Anticommuting sets for a compass model in a field on a graph of five sites and five bonds

Each site has a spin ½ with Pauli matrices X, Y, Z, and a string is a product of these. Enclose the lowest eigenvalue E₀ of
  (a) H = −2Z₁Z₂ − 2X₂X₃ − 2X₂X₄ − 2Y₃Y₄ − 2Z₄Z₅ − X₁ − X₂ − X₃ − X₄ − X₅
  (b) H = −2Z₁Z₂ − 2X₂X₃ − Y₂Y₄ + Z₃Z₄ − 2X₄X₅ − X₁ − 2X₂ − 2X₃ − 2X₄ − X₅ − Z₁ − Z₂ − 2Z₃ − Z₄ − Z₅

Bounds are rounded outwards (lower ones down, upper ones up). Percentages come from the rounded numbers as printed.

(a) Giving each term its own lowest eigenvalue, E₀ ≥ −15. These terms anticommute:
  Z₁Z₂ with X₂X₃, X₂X₄, X₁, X₂
  X₂X₃ with Y₃Y₄
  X₂X₄ with Y₃Y₄, Z₄Z₅
  Y₃Y₄ with Z₄Z₅, X₃, X₄
  Z₄Z₅ with X₄, X₅
A sum Σ aP of mutually anticommuting strings squares to Σ a², so it is at least −√(Σ a²). Splitting the terms into such groups,
  −2Z₁Z₂ − 2X₂X₃ ≥ −√(4 + 4) = −2√2
  −2X₂X₄ − 2Y₃Y₄ − 2Z₄Z₅ ≥ −√(4 + 4 + 4) = −2√3
  −X₁ − X₂ − X₃ − X₄ − X₅ ≥ −5 (term by term)
and E₀ ≥ −5 − 2√2 − 2√3 ≥ −11.2926.

Putting a = ⟨P⟩ gives Σ⟨P⟩² ≤ 1 on any such set. These inequalities can be added with weights, even where the sets overlap. The weighted sets
  1 × {Z₁Z₂, X₁}
  1 × {Z₁Z₂, X₂}
  2 × {Z₁Z₂, X₂X₃}
  1 × {Y₃Y₄, X₃}
  2 × {X₂X₄, Y₃Y₄, Z₄Z₅}
  1 × {Y₃Y₄, Z₄Z₅, X₄}
  1 × {Z₄Z₅, X₅}
add up to 4⟨Z₁Z₂⟩² + 2⟨X₂X₃⟩² + 2⟨X₂X₄⟩² + 4⟨Y₃Y₄⟩² + 4⟨Z₄Z₅⟩² + ⟨X₁⟩² + ⟨X₂⟩² + ⟨X₃⟩² + ⟨X₄⟩² + ⟨X₅⟩² ≤ 9. By Cauchy–Schwarz, with each squared coupling divided by its coefficient in that sum,
  ⟨H⟩² ≤ 9·(4/4 + 4/2 + 4/2 + 4/4 + 4/4 + 1 + 1 + 1 + 1 + 1) = 108,
so E₀ ≥ −6√3 ≥ −10.3924.

For an upper bound, take these blocks side by side (unnormalized, with Z = 1 on ↑):
  3|↑↑⟩ + 2|↑↓⟩ + 2|↓↑⟩ + 3|↓↓⟩ on sites 1 and 2, with ⟨X₁⟩ = ⟨X₂⟩ = 12/13, ⟨Z₁Z₂⟩ = 5/13
  6|↑↑↑⟩ + 3|↑↑↓⟩ + 5|↑↓↑⟩ + 7|↑↓↓⟩ + 7|↓↑↑⟩ + 5|↓↑↓⟩ + 3|↓↓↑⟩ + 6|↓↓↓⟩ on sites 3, 4 and 5, with ⟨X₃⟩ = 114/119, ⟨X₄⟩ = 6/7, ⟨X₅⟩ = 106/119, ⟨Y₃Y₄⟩ = 2/7, ⟨Z₄Z₅⟩ = 3/7
A term's mean is the product of its parts' means in the blocks. This gives ⟨H⟩ = −2·(5/13) − 2·(12/13)·(114/119) − 2·(12/13)·(6/7) − 2·(2/7) − 2·(3/7) − 12/13 − 12/13 − 114/119 − 6/7 − 106/119 = −1202/119 ≤ −10.1008.

Hence −10.3924 ≤ E₀ ≤ −10.1008, a gap of 2.9% of the trial energy's depth below the spectrum's mean (at 0). Numerically (uncertified) E₀ ≈ −10.1394, so the lower bound has 87% of the slack. In the numerical ground state the sets have Σ⟨P⟩² ≈ 0.99, 0.99, 0.92, 0.99, 0.93, 0.99, 0.99. Equality in the bound would need, among other things, ⟨Y₃Y₄⟩ ≈ 0.43, ⟨Z₁Z₂⟩ ≈ 0.43 and ⟨X₂X₄⟩ ≈ 0.87, where that state has 0.32, 0.36 and 0.80.

(b) Term by term, E₀ ≥ −22. These terms anticommute:
  Z₁Z₂ with X₂X₃, Y₂Y₄, X₁, X₂
  X₂X₃ with Y₂Y₄, Z₃Z₄, Z₂, Z₃
  Y₂Y₄ with Z₃Z₄, X₄X₅, X₂, X₄, Z₂, Z₄
  Z₃Z₄ with X₄X₅, X₃, X₄
  X₄X₅ with Z₄, Z₅
  X₁ with Z₁
  X₂ with Z₂
  X₃ with Z₃
  X₄ with Z₄
  X₅ with Z₅
Grouping the terms,
  −X₁ − Z₁ ≥ −√(1 + 1) = −√2
  −2X₂ − Z₂ ≥ −√(4 + 1) = −√5
  −2Z₁Z₂ − 2X₂X₃ − Y₂Y₄ ≥ −√(4 + 4 + 1) = −3
  −2X₃ − 2Z₃ ≥ −√(4 + 4) = −2√2
  −2X₄ − Z₄ ≥ −√(4 + 1) = −√5
  Z₃Z₄ − 2X₄X₅ ≥ −√(1 + 4) = −√5
  −X₅ − Z₅ ≥ −√(1 + 1) = −√2
and E₀ ≥ −3 − 4√2 − 3√5 ≥ −15.3651.

The weighted sets
  4 × {X₁, Z₁}
  7 × {X₃, Z₃}
  1 × {X₂X₃, Z₃}
  1 × {Z₁Z₂, X₂X₃, Y₂Y₄}
  7 × {Z₁Z₂, Y₂Y₄, X₂}
  4 × {X₂X₃, Y₂Y₄, Z₂}
  5 × {Y₂Y₄, X₄, Z₄}
  1 × {Y₂Y₄, Z₃Z₄, X₄}
  4 × {Y₂Y₄, Z₃Z₄, X₄X₅}
  3 × {X₅, Z₅}
  2 × {X₄X₅, Z₅}
add up to 8⟨Z₁Z₂⟩² + 6⟨X₂X₃⟩² + 22⟨Y₂Y₄⟩² + 5⟨Z₃Z₄⟩² + 6⟨X₄X₅⟩² + 4⟨X₁⟩² + 7⟨X₂⟩² + 7⟨X₃⟩² + 6⟨X₄⟩² + 3⟨X₅⟩² + 4⟨Z₁⟩² + 4⟨Z₂⟩² + 8⟨Z₃⟩² + 5⟨Z₄⟩² + 5⟨Z₅⟩² ≤ 39. By Cauchy–Schwarz,
  ⟨H⟩² ≤ 39·(4/8 + 4/6 + 1/22 + 1/5 + 4/6 + 1/4 + 4/7 + 4/7 + 4/6 + 1/3 + 1/4 + 1/4 + 4/8 + 1/5 + 1/5) = 352651/1540,
so E₀ ≥ −15.1326.

For an upper bound, take these blocks side by side:
  4|↑↑⟩ + 2|↑↓⟩ + |↓↑⟩ + |↓↓⟩ on sites 1 and 2, with ⟨X₁⟩ = ⟨Z₂⟩ = ⟨Z₁Z₂⟩ = 6/11, ⟨Z₁⟩ = ⟨X₂⟩ = 9/11, ⟨Y₂⟩ = 0
  3|↑⟩ + 2|↓⟩ on site 3, with ⟨X₃⟩ = 12/13, ⟨Z₃⟩ = 5/13
  5|↑↑⟩ + 3|↑↓⟩ + 4|↓↑⟩ + 3|↓↓⟩ on sites 4 and 5, with ⟨X₄⟩ = 58/59, ⟨Y₄⟩ = 0, ⟨Z₄⟩ = 9/59, ⟨X₅⟩ = ⟨X₄X₅⟩ = 54/59, ⟨Z₅⟩ = 23/59
This gives ⟨H⟩ = −2·(6/11) − 2·(9/11)·(12/13) + (5/13)·(9/59) − 2·(54/59) − 6/11 − 2·(9/11) − 2·(12/13) − 2·(58/59) − 54/59 − 9/11 − 6/11 − 2·(5/13) − 9/59 − 23/59 ≤ −13.9578.

Hence −15.1326 ≤ E₀ ≤ −13.9578, a gap of 8.4% of the trial energy's depth below the spectrum's mean (at 0). Numerically E₀ ≈ −14.1238, so the lower bound has 86% of the slack. In the ground state the sets have Σ⟨P⟩² ≈ 0.97, 0.98, 0.74, 0.86, 0.96, 0.87, 0.99, 0.97, 0.87, 1.00, 0.96. Equality in the bound would need, among other things, ⟨Z₃Z₄⟩ ≈ −0.52, ⟨Z₄⟩ ≈ 0.52 and ⟨Z₃⟩ ≈ 0.64, where that state has −0.04, 0.13 and 0.47.